Temple's bound for LiHeH₄⁸⁺ as a piece of the simple cubic lattice

Nuclei 1–6, of charges 2, 1, 1, 3, 1, 1, are fixed at (0,0,1), (0,1,1), (1,1,0), (1,1,1), (1,2,0) and (2,1,1), in units of 1.2. An electron in ℝ³, at distances r₁, …, r₆ from them, has H = −½Δ − 2/r₁ − 1/r₂ − 1/r₃ − 3/r₄ − 1/r₅ − 1/r₆ in atomic units. We enclose its ground energy E from a trial function's mean ⟨H⟩ and variance σ².

Bounds are rounded outwards (lower ones down, upper ones up), and gaps come from the printed numbers. Each basis's ⟨H⟩ and Eckart's numerator are rounded up, and ρ and Eckart's denominator down.

The point group is C₁, and no two sites are equivalent. The distances, which the sums use unrounded, are
site | to 1 | to 2 | to 3 | to 4 | to 5 | to 6 | others' charge/distance, summed | ⟨H⟩ in its 1s orbital
1 | 0 | 1.2 | 2.08 | 1.70 | 2.94 | 2.68 | 3.80 | −5.76
2 | 1.2 | 0 | 1.70 | 1.2 | 2.08 | 2.4 | 5.65 | −5.23
3 | 2.08 | 1.70 | 0 | 1.2 | 1.2 | 1.70 | 5.47 | −5.16
4 | 1.70 | 1.2 | 1.2 | 0 | 1.70 | 1.2 | 4.27 | −8.76
5 | 2.94 | 2.08 | 1.2 | 1.70 | 0 | 2.08 | 4.24 | −4.36
6 | 2.68 | 2.4 | 1.70 | 1.2 | 2.08 | 0 | 4.73 | −4.63

If ρ is at most the next level, then ⟨(H−E)(H−ρ)⟩ ≥ 0, so E ≥ ⟨H⟩ − σ²/(ρ − ⟨H⟩) once ⟨H⟩ < ρ. Birman–Schwinger with N Sturmian shells on each of the 6 sites and a bounded tail certifies these floors under the first three levels:
N | lowest | second | third | time
2 | −12.6 | −9.43 | −7.30 | 30 ms
4 | −9.51 | −6.56 | −5.62 | 80 ms
6 | −9.03 | −6.18 | −5.41 | 0.3 s
8 | −8.905 | −6.107 | −5.373 | 2.2 s
So take ρ = −6.11.

As a first trial function u, add up
4e^(−r₄²) + 10e^(−8r₄²).
With T = −½Δ and V = T − H, normalized u has ⟨T⟩ = 3.45, ⟨V⟩ = 11.94, ‖Tu‖² = 42.4, 2⟨Tu,Vu⟩ = 143.8 and ⟨V²⟩ = 195.3. So ⟨H⟩ is in [−8.49, −8.48] and σ² = ‖Hu‖² − ⟨H⟩² ≈ 42.4 − 143.8 + 195.3 − 72.0, from unrounded integrals, is at most 21.9, which gives E ≥ −8.49 − 21.9/2.37 ≥ −17.8.

Now give each site Gaussians with exponents 0.2×2.5ʲ, j = 0–31 for s, 1–10 for p, 1–6 for d and 2–4 for f; the interval integrals take 16 s. Temple uses the Ritz vector, and Lehmann's bound is Temple's maximized over the basis, which grows in j or in angular momentum, whichever gives the smaller σ². The split is the percentage of σ² within 0.04 of a site, from 0.04 to 0.4, and beyond 0.4 (uncertified).
basis | size | ⟨H⟩ | σ² ≤ | split | Temple | Lehmann | its gap/(−E)
s, j≤3 | 24 | −8.348 | 20.1 | 38/53/9 | −17.33 | −13.31 | 56%
s, j≤6 | 42 | −8.767 | 15.2 | 86/13/1 | −14.49 | −11.74 | 34%
s, j≤10 | 66 | −8.780 | 3.17 | 95/1/4 | −9.97 | −9.74 | 11%
s, j≤15 | 96 | −8.780 | 0.464 | 69/6/25 | −8.96 | −8.95 | 1.9%
s, j≤20 | 126 | −8.7804 | 0.178 | 19/16/65 | −8.848 | −8.837 | 0.64%
sp, j≤20 | 306 | −8.8000 | 0.0483 | 68/6/26 | −8.818 | −8.817 | 0.19%
sp, j≤25 | 336 | −8.80002 | 0.0194 | 20/14/66 | −8.8073 | −8.8061 | 0.069%
spd, j≤25 | 516 | −8.80093 | 0.00452 | 72/5/23 | −8.8027 | −8.8025 | 0.018%
spd, j≤31 | 552 | −8.800932 | 0.00151 | 17/13/70 | −8.80150 | −8.80140 | 0.0053%
spdf, j≤31 | 678 | −8.800967 | 0.000601 | 41/15/44 | −8.80120 | −8.80116 | 0.0022%
In the last row Temple's bound is 0.000601/2.69 ≈ 0.00022 under ⟨H⟩, and beats the Sturmian floor −8.905.

Raising the top exponent from 1907 to 186265 divides σ² by 6.8 and lifts Temple's bound by 1.0, while the unrounded ⟨H⟩ moves by 6×10⁻⁵. A missing cusp costs variance in proportion to (charge × ψ)² at the site. The best ψ has |ψ| = 0.085 at {1}, |ψ| = 0.16 at {2}, |ψ| = 0.15 at {3}, |ψ| = 2.9 at {4}, |ψ| = 0.030 at {5} and |ψ| = 0.11 at {6}, which, counting every site, predicts shares of <1%, <1%, <1%, 100%, <1% and <1%; within 0.04 of the sites, the row s, j≤10 has <1%, <1%, <1%, 100%, <1% and <1%. In the row s, j≤6, Lehmann's vector cuts Temple's error, measured from −8.800967, 1.9-fold although only 69% of it is the wanted state; 17% is the last row's second Ritz state, at −6.05.

Leaving out some of the 678 functions moves the two unrounded bounds as follows:
left out | ⟨H⟩ rises by | Lehmann falls by
j>10 | 5.9×10⁻⁵ | 0.69
exponents up to 0.5 | 5.3×10⁻⁵ | 0.00015
p | 0.0025 | 0.0095
d | 0.00070 | 0.0030
f | 3.5×10⁻⁵ | 0.00024
those on {1} | 0.00058 | 0.00047
those on {2} | 0.00065 | 0.0032
those on {3} | 0.00056 | 0.0060
those on {4} | 0.74 | 1.2
those on {5} | 3.3×10⁻⁵ | 0.00030
those on {6} | 0.00036 | 0.0034

The second level's floor from N = 2, −9.43, is under E itself and can't serve as ρ. With ρ = −6.56 from N = 4, Temple's last gap would be 0.00027 in place of 0.00022. Lehmann's method with two levels under ρ = −5.38 gives E ≥ −8.80112. Its floor for the second level, with the second Ritz value, puts that level in [−6.05426, −6.05387], which is [2.74670, 2.74725] above E. By Eckart's inequality, at most (⟨H⟩ − E)/(ρ − E) ≤ 0.00016/2.69 ≤ 6.0×10⁻⁵ of the last Ritz vector's squared norm lies outside the true state. Altogether −8.80112 ≤ E ≤ −8.800967.